Overlapping pair projectors on a graph of six sites and seven bonds

Each site has d states, and Pᵢⱼ projects two sites on the pair state (i,j) = Σₖ|kk⟩/√d. Enclose the lowest eigenvalue E₀ of
  (a) H = −2P₁₂ − 2P₁₃ − 2P₂₄ − 2P₃₅ − P₄₅ − 3P₄₆ − 3P₅₆, with d = 3
  (b) H = −4P₁₂ − 4P₁₃ − 2P₂₄ − 2P₃₅ − P₄₅ − P₄₆ − P₅₆, with d = 4
  (c) H = −2P₁₂ − 2P₁₃ − P₂₄ − P₃₅ − 4P₄₅ − P₄₆ − P₅₆, with d = 4
  (d) H = −2P₁₂ − 3P₁₃ − 3P₂₄ − 3P₃₅ − 2P₄₅ − 3P₄₆ − 2P₅₆, with d = 3

Bounds, including intermediate ones, are rounded outwards (lower ones down, upper ones up). Percentages come from the rounded numbers as printed.

(a) Giving each term its own lowest eigenvalue, E₀ ≥ −15. Two projectors that share a site obey PP′P = P/d², so their ranges overlap by 1/d. Divide each bond's coupling into weights w for its two ends. Around one site, Σ wP is then at most the top eigenvalue of the Gram matrix with diagonal w and other entries √(ww′)/d. That matrix is diagonal plus rank one, so a number λ, no less than any w, is at least that eigenvalue if Σ w/(dλ − (d − 1)w) ≤ 1. Split −H into the left sides of
  2P₁₂ + 2P₁₃ ≤ 8/3, as 2/4 + 2/4 = 1
  2P₂₄ + (1/2)P₄₅ + 2P₄₆ ≤ 2.77, as 2/4.31 + 0.5/7.31 + 2/4.31 ≤ 0.9965
  2P₃₅ + (1/2)P₄₅ + 2P₅₆ ≤ 2.77, as 2/4.31 + 0.5/7.31 + 2/4.31 ≤ 0.9965
  P₄₆ + P₅₆ ≤ 4/3, as 1/2 + 1/2 = 1
So E₀ ≥ −9.54.

For an upper bound, take 2a + 2b + c with a = (1,2)(3,5)(4,6), b = (1,3)(2,4)(5,6), c = (1,2)(3,4)(5,6). Two such products, drawn together, form loops, and overlap by d^(loops − pairs). Pᵢⱼ multiplies that by 1 if i and j are an odd number of steps apart on a loop, by 1/d if an even number, and by 1/d² if on different loops. So
  ⟨a|H|a⟩ = −(7 + 8/9) = −71/9
  ⟨a|b⟩ = 1/9, ⟨a|H|b⟩ = −(1/9)(14 + 1/3) = −43/27
  ⟨a|c⟩ = 1/3, ⟨a|H|c⟩ = −(1/3)(10 + 1/3 + 4/9) = −97/27
  ⟨b|H|b⟩ = −(7 + 8/9) = −71/9
  ⟨b|c⟩ = 1/3, ⟨b|H|c⟩ = −(1/3)(9 + 6/9) = −29/9
  ⟨c|H|c⟩ = −(5 + 10/9) = −55/9
and ⟨H⟩ = [4·(−71/9) + 8·(−43/27) + 4·(−97/27) + 4·(−71/9) + 4·(−29/9) − 55/9]/[4 + 8·(1/9) + 4·(1/3) + 4 + 4·(1/3) + 1] = −983/113 ≤ −8.6991.

Hence −9.54 ≤ E₀ ≤ −8.6991, a gap of 12% of the trial energy's depth below the spectrum's mean (at −5/3). Numerically (uncertified) E₀ ≈ −8.9682, so the lower bound has 68% of the slack.

(b) Term by term, E₀ ≥ −15. Split −H into the left sides of
  3P₁₂ + 3P₁₃ ≤ 3.75, as 3/6 + 3/6 = 1
  P₁₂ + P₂₄ ≤ 1.25, as 1/2 + 1/2 = 1
  P₁₃ + P₃₅ ≤ 1.25, as 1/2 + 1/2 = 1
  P₂₄ + (1/2)P₄₅ + P₄₆ ≤ 1.33, as 1/2.32 + 0.5/3.82 + 1/2.32 ≤ 0.9930
  P₃₅ + (1/2)P₄₅ + P₅₆ ≤ 1.33, as 1/2.32 + 0.5/3.82 + 1/2.32 ≤ 0.9930
So E₀ ≥ −8.91.

For an upper bound, take 3a + 2b + c with a = (1,2)(3,5)(4,6), b = (1,3)(2,4)(5,6), c = (1,3)(2,5)(4,6). So
  ⟨a|H|a⟩ = −(7 + 8/16) = −15/2
  ⟨a|b⟩ = 1/16, ⟨a|H|b⟩ = −(1/16)(14 + 1/4) = −57/64
  ⟨a|c⟩ = 1/4, ⟨a|H|c⟩ = −(1/4)(11 + 4/16) = −45/16
  ⟨b|H|b⟩ = −(7 + 8/16) = −15/2
  ⟨b|c⟩ = 1/4, ⟨b|H|c⟩ = −(1/4)(8 + 1/4 + 6/16) = −69/32
  ⟨c|H|c⟩ = −(5 + 10/16) = −45/8
and ⟨H⟩ = [9·(−15/2) + 12·(−57/64) + 6·(−45/16) + 4·(−15/2) + 4·(−69/32) − 45/8]/[9 + 12·(1/16) + 6·(1/4) + 4 + 4·(1/4) + 1] = −743/92 ≤ −8.0760.

Hence −8.91 ≤ E₀ ≤ −8.0760, a gap of 12% of the trial energy's depth below the spectrum's mean (at −15/16). Numerically E₀ ≈ −8.3110, so the lower bound has 72% of the slack.

(c) Term by term, E₀ ≥ −12. Split −H into the left sides of
  2P₁₂ + 2P₁₃ ≤ 2.5, as 2/4 + 2/4 = 1
  P₂₄ + 2P₄₅ + P₄₆ ≤ 2.25, as 1/6 + 2/3 + 1/6 = 1
  P₃₅ + 2P₄₅ + P₅₆ ≤ 2.25, as 1/6 + 2/3 + 1/6 = 1
So E₀ ≥ −7.

For an upper bound, take a + b with a = (1,2)(3,6)(4,5), b = (1,3)(2,6)(4,5). So
  ⟨a|H|a⟩ = −(6 + 6/16) = −51/8
  ⟨a|b⟩ = 1/4, ⟨a|H|b⟩ = −(1/4)(8 + 4/16) = −33/16
  ⟨b|H|b⟩ = −(6 + 6/16) = −51/8
and ⟨H⟩ = [−51/8 + 2·(−33/16) − 51/8]/[1 + 2·(1/4) + 1] = −27/4 = −6.75.

Hence −7 ≤ E₀ ≤ −6.75, a gap of 4.2% of the trial energy's depth below the spectrum's mean (at −3/4). Numerically E₀ ≈ −6.9166, so the upper bound has 67% of the slack.

(d) Term by term, E₀ ≥ −18. Split −H into the left sides of
  2P₁₂ + 2P₁₃ ≤ 8/3, as 2/4 + 2/4 = 1
  P₁₃ + P₃₅ ≤ 4/3, as 1/2 + 1/2 = 1
  3P₂₄ + P₄₅ + 3P₄₆ ≤ 4.21, as 3/6.63 + 1/10.63 + 3/6.63 ≤ 0.9991
  2P₃₅ + P₄₅ + 2P₅₆ ≤ 2.91, as 2/4.73 + 1/6.73 + 2/4.73 ≤ 0.9943
So E₀ ≥ −11.12.

For an upper bound, take 2a + 2b + c with a = (1,2)(3,5)(4,6), b = (1,3)(2,4)(5,6), c = (1,3)(2,5)(4,6). So
  ⟨a|H|a⟩ = −(8 + 10/9) = −82/9
  ⟨a|b⟩ = 1/9, ⟨a|H|b⟩ = −(1/9)(16 + 2/3) = −50/27
  ⟨a|c⟩ = 1/3, ⟨a|H|c⟩ = −(1/3)(11 + 7/9) = −106/27
  ⟨b|H|b⟩ = −(8 + 10/9) = −82/9
  ⟨b|c⟩ = 1/3, ⟨b|H|c⟩ = −(1/3)(11 + 2/3 + 5/9) = −110/27
  ⟨c|H|c⟩ = −(6 + 12/9) = −22/3
and ⟨H⟩ = [4·(−82/9) + 8·(−50/27) + 4·(−106/27) + 4·(−82/9) + 4·(−110/27) − 22/3]/[4 + 8·(1/9) + 4·(1/3) + 4 + 4·(1/3) + 1] = −3430/339 ≤ −10.1179.

Hence −11.12 ≤ E₀ ≤ −10.1179, a gap of 12% of the trial energy's depth below the spectrum's mean (at −2). Numerically E₀ ≈ −10.4776, so the lower bound has 64% of the slack.